Is there a complete gap above band 1 of a face-centred cubic lattice with space group Fm3̄m?

An atom in the infinite continuum has H = −∇² + V with

V = 8 cos x cos y cos z − 2 (cos 3x cos y cos z + cyclic).

Lengths are in units of a/2π and energies of (2πħ/a)²/2m, for a cube of side a. Reciprocal vectors G = (h, j, l) have integer entries that are all even or all odd, and |G|² = h² + j² + l². Bound Δ = min E₂(k) − max E₁(k), over the whole Brillouin zone of the primitive cell. “+ cyclic” adds the two images, under x → y → z → x, of all the terms before it in its sum.

Bounds are rounded outwards (lower ones down, upper ones up), and squared distances are rounded up. Percentages and bounds on Δ come from the printed numbers, unless marked “before rounding” or “by slope”.

Term by term V ≥ −(8×1 + 2×3) = −14, and subdividing the cell proves V ≥ v = −5.46. Treated as separate oscillators (uncertified), the wells give no gap above band 1, to the digits shown.

well at (in units of π) | per primitive cell | V | curvatures κ | quanta √(2κ) | lowest level
(0.20, 0.20, 0.80) | 8 | −5.45 | 5.87, 5.87, 14.7 | 3.43, 3.43, 5.42 | 0.69
(0, 0, 0) | 1 | 2.00 | 14.0, 14.0, 14.0 | 5.29, 5.29, 5.29 | 9.94

Symmetry and time reversal leave 1/48 of the zone, a polyhedron with corners Γ = (0, 0, 0), L = (1/2, 1/2, 1/2), X = (1, 0, 0), U = (1, 1/4, 1/4), K = (3/4, 3/4, 0) and W = (1, 1/2, 0), where |k|² ≤ 5/4. Plane waves up to a cutoff give upper bounds. On the rest H(k) ≥ d(G) = (|G| − |k|max)² − 5.46. If every d exceeds 0.4, subtracting Σ V|G⟩⟨G|V/(d − 0.4) over them (Schur) gives a lower matrix, whose levels below 0.4 are lower bounds at every k. Where a coarse search puts the edges, the two matrices give:

G² up to | waves | least d | E₁ at W | E₂ at X
8 | 27 | (√11 − 1.12)² − 5.46 ≈ −0.6 | ≤ −1.80, no lower bound | ≤ 0.34, no lower bound
16 | 65 | (√19 − 1.12)² − 5.46 ≈ 5.0 | [−2.034, −1.937] | [−0.39, −0.27]
27 | 169 | (√32 − 1.12)² − 5.46 ≈ 15.1 | [−1.9740, −1.9712] | [−0.3165, −0.3092]
40 | 283 | (√43 − 1.12)² − 5.46 ≈ 24.1 | [−1.97304, −1.97288] | [−0.31427, −0.31377]

With 283 waves, the symmetry points and corners show that Δ ≤ −0.31 + 1.98 = 1.67:

k | levels for V = 0 | E₁ | E₂
Γ | 0, 3 (×8) | [−2.16, −2.15] | [0.33, 0.34]
L | 3/4 (×2) | [−2.03, −2.02] | [−0.29, −0.28]
X | 1 (×2) | [−1.98, −1.97] | [−0.32, −0.31]
W | 5/4 (×4) | [−1.98, −1.97] | [−0.16, −0.15]
U | 9/8 (×3) | [−1.98, −1.97] | [−0.23, −0.22]

In between, use that H(k) − |k|² is affine in k. Cut the domain into eight cells and freeze the lowest state of each centre. Its energy is at least E₁ and convex in k, so the corners prove E₁ ≤ −1.73:

corners (worst 6 cells) | top Ritz value there
Γ, X, U, (1/2, 1/4, 0) | −1.79, −1.77, −1.73, −2.02
Γ, L, (1/2, 1/8, 1/8), (1/2, 1/4, 0) | −1.99, −1.78, −2.04, −2.02
Γ, L, (3/8, 3/8, 0), (1/2, 1/4, 0) | −1.99, −1.78, −2.04, −2.02
(1/2, 1/8, 1/8), L, U, (1/2, 1/4, 0) | −2.00, −1.88, −1.80, −1.99
(3/8, 3/8, 0), L, K, (1/2, 1/4, 0) | −2.01, −1.88, −1.81, −1.99
(1/2, 1/4, 0), L, K, W | −1.91, −1.85, −1.88, −1.84

For E₂, cut the domain afresh, and in each cell add to the lower matrix a large multiple of the projector on the centre's lowest state. That has rank one, so the least eigenvalue μ is still at most E₂. For any point c, μ − |k − c|² is concave in k, so its least value at the corners bounds the whole cell. With rounded entries this gives E₂ ≥ −0.56, as the worst cell keeps the better bound that the same test gave on a larger cell, from which it was cut:

corners (worst 6 cells) | μ there | c | squared distance to c | least difference | bound kept from a larger cell
Γ, X, (1/2, 1/8, 1/8), (1/2, 1/4, 0) | 0.15, −0.59, −0.06, −0.08 | (0.87, 0, 0) | 0.76, 0.02, 0.17, 0.20 | −0.61 | −0.56 on Γ, X, U, W
Γ, L, (1/2, 1/8, 1/8), (1/2, 1/4, 0) | 0.18, −0.50, −0.07, −0.09 | (0.48, 0.48, 0.48) | 0.70, 0.01, 0.26, 0.29 | −0.52 | –
Γ, L, K, (1/2, 1/4, 0) | 0.08, −0.43, −0.36, −0.08 | (0.52, 0.52, 0.22) | 0.59, 0.08, 0.16, 0.13 | −0.52 | –
(1/2, 1/8, 1/8), L, U, (1/2, 1/4, 0) | −0.11, −0.36, −0.40, −0.10 | (0.78, 0.36, 0.36) | 0.19, 0.12, 0.08, 0.23 | −0.48 | –
(1/2, 1/4, 0), L, K, W | −0.19, −0.31, −0.26, −0.28 | (0.74, 0.5, 0.26) | 0.19, 0.12, 0.14, 0.14 | −0.43 | –
(1/2, 1/4, 0), L, U, W | −0.19, −0.31, −0.31, −0.27 | (0.75, 0.46, 0.29) | 0.20, 0.11, 0.11, 0.15 | −0.42 | –

Conversely, E₁ ≥ −1.97304 at W and E₂ ≤ −0.31377 at X, so Δ ≤ 1.65927. The slack is the distance to that, as a share of its size. Now bisect the worst cell repeatedly, each half keeping its parent's bound if that is better. Here the corner values and distances aren't rounded. For comparison, the last column uses only that √(E + 5.46) has slope at most 1 in k, with at least as many cells.

cells | max E₁ ≤ | min E₂ ≥ | Δ ≥ | slack | time | Δ ≥, by slope
3 + 3 | −1.56 | −0.57 | 0.99 | 40% | 0.1 s | −4.66
8 + 8 | −1.73 | −0.56 | 1.17 | 29% | 0.4 s | −2.97
40 + 40 | −1.89 | −0.34 | 1.55 | 6.6% | 2.8 s | −0.78
200 + 200 | −1.960 | −0.315 | 1.645 | 0.86% | 13 s | 0.43
800 + 200 | −1.9710 | −0.3143 | 1.6567 | 0.15% | 20 s | 0.95

So 1.6567 ≤ Δ ≤ 1.65927, and the gap is complete. Before rounding, the cutoff's uncertainty in the two levels behind the upper bound makes up 27% of this interval. Discarding the cells whose bounds rule them out puts the minimum within 0.063 of X, up to symmetry.

The same proof at other depths gives:

V scaled by | max E₁ | min E₂ | Δ
0.25 | [0.62, 0.63] | [0.84, 0.85] | [0.21, 0.23]
0.5 | [−0.18, −0.16] | [0.67, 0.68] | [0.83, 0.86]
0.75 | [−1.05, −1.03] | [0.25, 0.26] | [1.28, 1.31]
1 | [−1.97304, −1.9710] | [−0.3143, −0.31377] | [1.6567, 1.65927]